A moment hierarchy for spins 1/2 on a triakis icosahedron

All 32 sites have spin s = 1/2. H = Σ J Sᵢ·Sⱼ over 90 bonds:
J = 1 on the path 1–2–…–13, the path 14–15–…–18, 1–8, 1–29, 2–4, 2–5, 2–6, 2–7, 2–8, 2–26, 2–28, 2–29, 3–26, 4–6, 4–12, 4–13, 4–20, 4–21, 4–26, 4–27, 6–8, 6–9, 6–10, 6–11, 6–12, 6–13, 8–10, 8–14, 8–15, 8–29, 8–30, 10–12, 10–14, 10–15, 10–16, 10–17, 10–18, 12–17, 12–18, 12–19, 12–20, 12–21, 15–17, 15–22, 15–23, 15–29, 15–30, 15–31, 17–19, 17–20, 17–22, 17–23, 17–24, 19–20, 20–21, 20–23, 20–24, 20–25, 20–26, 20–27, 22–23, 23–24, 23–25, 23–26, 23–29, 23–31, 23–32, 25–26, 26–27, 26–28, 26–29, 26–32, 28–29, 29–30, 29–31, 29–32
It has 4.3×10⁹ states and 120 site symmetries. Enclose its ground-state energy E₀.

Bounds are rounded outwards (lower ones down, upper ones up). Gaps and percentages come from the printed bounds.

Luttinger–Tisza. As a matrix, J + diag(μ) ⪰ 0 for μ = 2 on {1,3,5,7,9,11,13,14,16,18,19,21,22,24,25,27,28,30,31,32} and 2.5 on {2,4,6,8,10,12,15,17,20,23,26,29}. Then H + ½Σ μSᵢ² is a sum of squares, and E₀ ≥ −½Σ μ s(s+1) = −½(20×2×0.75 + 12×2.5×0.75) ≥ −26.250. With s² instead, unentangled states have ⟨H⟩ ≥ −8.750.

Or split H into solvable pieces and their symmetry images, and add up the minima. S(A) sums the spins on the sites A:
  0.25 S(1,2,8)² ≥ 0.25×(1/2)×(3/2) = 0.1875 [60 images]
Pairs in several pieces get their full J: 2×0.5 = 1 on 1–2, 2–4 (and pairs equivalent by symmetry). Subtract the squares' s(s+1) terms, 45×0.75 = 33.75. So E₀ ≥ 60×0.1875 − 33.75 = −22.5. Luttinger–Tisza's optimum would make 0.25 S(1,2,8)² ≈ 0.12, below its minimum.

Matrix-product states of spin 4 keeping 10, 30, 100 and 300 multiplets (55 s) certify E₀ ≤ −14.596, −15.232, −15.543 and −15.645. From below, minimize ⟨H⟩ over moments that obey ⟨O†O⟩ ≥ 0 for O in a growing span of operators, and two commutator conditions that any ground state meets. Quadratics are Sᵢ·Sⱼ, Sᵢ×Sⱼ and the symmetric traceless tensors SᵢᵃSⱼᵇ. Gaps are relative to the best trial energy, −15.645:
  the identity and the 32 spins, which is Luttinger–Tisza with the best μ (12 moments, <0.1 s): E₀ ≥ −26.250, gap 68%
  + quadratics on the 90 bonds (125 moments, 0.2 s): E₀ ≥ −17.320, gap 11%
  + quadratics on 330 pairs within distance 2 (888 moments, 6 s): E₀ ≥ −16.491, gap 5.4%
  + quadratics on all 496 pairs (1052 moments, 11 s): E₀ ≥ −16.459, gap 5.2%
  + ⟨[H, Sᵢ·Sⱼ×Sₖ]⟩ = 0 (1052 moments, 8 s): E₀ ≥ −16.457, gap 5.2%
  + ⟨[O†, [H, O]]⟩ ≥ 0 (1052 moments, 23 s): E₀ ≥ −16.312, gap 4.3%
So −0.5098 ≤ E₀/32 ≤ −0.4889. Entanglement gains at least −8.75 + 15.645 = 6.895, and the enclosure's width, 0.667, is 9.7% of that.

The quadratics gain 9.791 in reaching −16.459. That bound falls to −16.467 (under 1% of the gain lost) without Sᵢ·Sⱼ, falls to −16.467 (under 1% of the gain lost) without Sᵢ×Sⱼ and falls to −16.463 (under 1% of the gain lost) without the tensors.

Uncertified mean ⟨Sᵢ·Sⱼ⟩ in the last relaxation (trial state in brackets), for 400 of the 496 pairs:
  distance 1: −0.293 (−0.295) on 60 pairs like 1–2, 0.043 (0.069) on 30 pairs like 2–4
  distance 2: 0.131 (0.130) on 60 pairs like 1–3, −0.033 (−0.052) on 60 pairs like 1–4, −0.030 (−0.052) on 60 pairs like 1–6, 0.190 (0.185) on 30 pairs like 1–7, 0.015 (0.028) on 30 pairs like 2–10
  distance 3: 0.056 (0.084) on 60 pairs like 1–11
  distance 4: 0.065 (0.094) on 10 pairs like 1–19
The pieces' gap of 44% arises as the trial state's unrounded correlations give 0.25 S(1,2,8)² ≈ 0.30 against 0.1875.

With ⟨H⟩ at most the trial energy, quadratics and commutators certify that in any ground state ⟨Sᵢ·Sⱼ⟩, averaged over the 30 pairs like 2–4, is in [−0.058, 0.127], which leaves its sign open. Likewise S(S+1) ≤ 37.2, so the total spin is at most 5.